Free energy of a mixed-spin Heisenberg cluster of six sites

Quantum spins a, d of size 1 and b, c, e, f of size 1/2 have H = ΣJ S·S′ = a·b + a·c + a·d + d·e + d·f + e·f. With ħ and Boltzmann's constant 1, bound F = −T ln Z at T = 1.

Bounds are rounded outwards (lower ones down, upper ones up), and the gaps between them come from the printed numbers.

There are 3² × 2⁴ = 144 states. With X = S(S + 1) = 2 and 3/4, the means mₙ of Hⁿ over them are m₁ = 0, m₂ = ΣJ²XX′/3 = (4×(3/4)×2 + 2² + (3/4)²)/3 = 169/48 and, with one triangle, def, m₃ = (2/3)ΣΠ(JX) − ΣJ³XX′/6 = (2/3)(9/8) − (169/16)/6 = −97/96. Exact integer traces give the next ones as 7317/256, −6295/256, 3840581/12288, −4029865/8192.

Adding angular momenta, a·(b + c + d) ≥ −3 and (d·e + d·f + e·f) ≥ −7/4, so H ≥ −19/4. Parallel spins give the ceiling 13/4.

Z/144 is the mean over the spectrum of φ(x) = exp(−x), whose derivatives alternate in sign. A Gauss, Radau or Lobatto rule replaces the spectrum by a few weighted nodes with the same first K moments. It fixes none, one or both of those two ends as nodes, and the others are the roots of an orthogonal polynomial. By Hermite's remainder it overestimates Z if it has a node at −19/4, and otherwise underestimates it.
K = 2: Radau gives (169/1252) φ(−19/4) + 0.8650 φ(169/228) ≈ 15.60 + 0.41, so F ≥ −7.744.
   Radau gives (3/4) φ(−13/12) + (1/4) φ(13/4) ≈ 2.2159 + 0.0097, so F ≤ −5.769.
K = 3: Lobatto gives 0.06706 φ(−19/4) + 0.7520 φ(−205/572) + 0.1809 φ(13/4) ≈ 7.751 + 1.076 + 0.007, so F ≥ −7.149.
   Gauss, from the roots of 8112x² + 2328x − 28561, gives 0.461875 φ(−2.02536) + 0.5381 φ(1.738) ≈ 3.500 + 0.095, so F ≤ −6.249.
K = 4: Radau, from the roots of 143408x² − 132808x − 375969, gives 0.036942 φ(−19/4) + 0.56183 φ(−1.221) + 0.40123 φ(2.147) ≈ 4.270 + 1.905 + 0.047, so F ≥ −6.798.
   Radau, from the roots of 64688x² + 137592x − 98809, gives 0.2767 φ(−2.694) + 0.5983 φ(0.5670) + 0.1250 φ(13/4) ≈ 4.093 + 0.339 + 0.005, so F ≤ −6.459.
K = 5: Lobatto, from the roots of 707152x² + 661752x − 1382051, gives 0.02171 φ(−19/4) + 0.3783 φ(−1.942) + 0.4956 φ(1.006) + 0.1044 φ(13/4) ≈ 2.509 + 2.638 + 0.181 + 0.004, so F ≥ −6.644.
   Gauss, from the roots of x³ + 0.8071x² − 7.886x − 1.831, gives 0.1774 φ(−3.136) + 0.5554 φ(−0.2284) + 0.2672 φ(2.557) ≈ 4.082 + 0.698 + 0.021, so F ≤ −6.538.
K = 6: Radau, from the roots of x³ − 0.63473x² − 6.5511x + 1.9487, gives 0.014661 φ(−19/4) + 0.26967 φ(−2.4138) + 0.5082 φ(0.2930) + 0.2075 φ(2.756) ≈ 1.695 + 3.014 + 0.379 + 0.013, so F ≥ −6.600.
   Radau, from the roots of x³ + 3.060757x² − 3.092836x − 5.273680, gives 0.109006 φ(−3.51382) + 0.43522 φ(−1.0193) + 0.3683 φ(1.472) + 0.08752 φ(13/4) ≈ 3.6600 + 1.2061 + 0.0845 + 0.0034, so F ≤ −6.570.

Twenty traces took <0.01 s. Gaps are relative to −T ln 144 − F, which is 1.61 at the last row's midpoint, and K = 11 is skipped.
K | F ≥ | F ≤ | gap
6 | −6.600 | −6.570 | 1.9%
7 | −6.5842 | −6.5774 | 0.42%
8 | −6.5810 | −6.5795 | 0.093%
9 | −6.58011 | −6.57986 | 0.016%
10 | −6.579989 | −6.579945 | 0.0027%
12 | −6.57996013 | −6.57995918 | 5.9×10⁻⁵%
For the lower bound at K = 6, the bond-by-bond floor −27/4 gives −6.648, and the floor −4.40 from a certified diagonalization gives −6.593.

The susceptibility has χT = tr M²e^(−H/T)/Z, with M = ΣSᶻ. The same rules bound that trace, on the spectrum weighted by M², and it is divided by the opposite bound on Z. The mean of M² over all states is ΣX/3 = 7/3, that of M²H is (2/9)ΣJXX′ = 169/72, and higher powers of H give 683/72, 20419/1152, 19239/256, 2889389/18432. With K = 12:
T | F ≥ | F ≤ | χT ≥ | χT ≤
4 | −20.325 | −20.324 | 1.796 | 1.797
2 | −10.817 | −10.816 | 1.383 | 1.384
1 | −6.580 | −6.579 | 0.892 | 0.893
1/2 | −5.006 | −5.005 | 0.520 | 0.522
1/4 | −4.54 | −4.50 | 0.23 | 0.31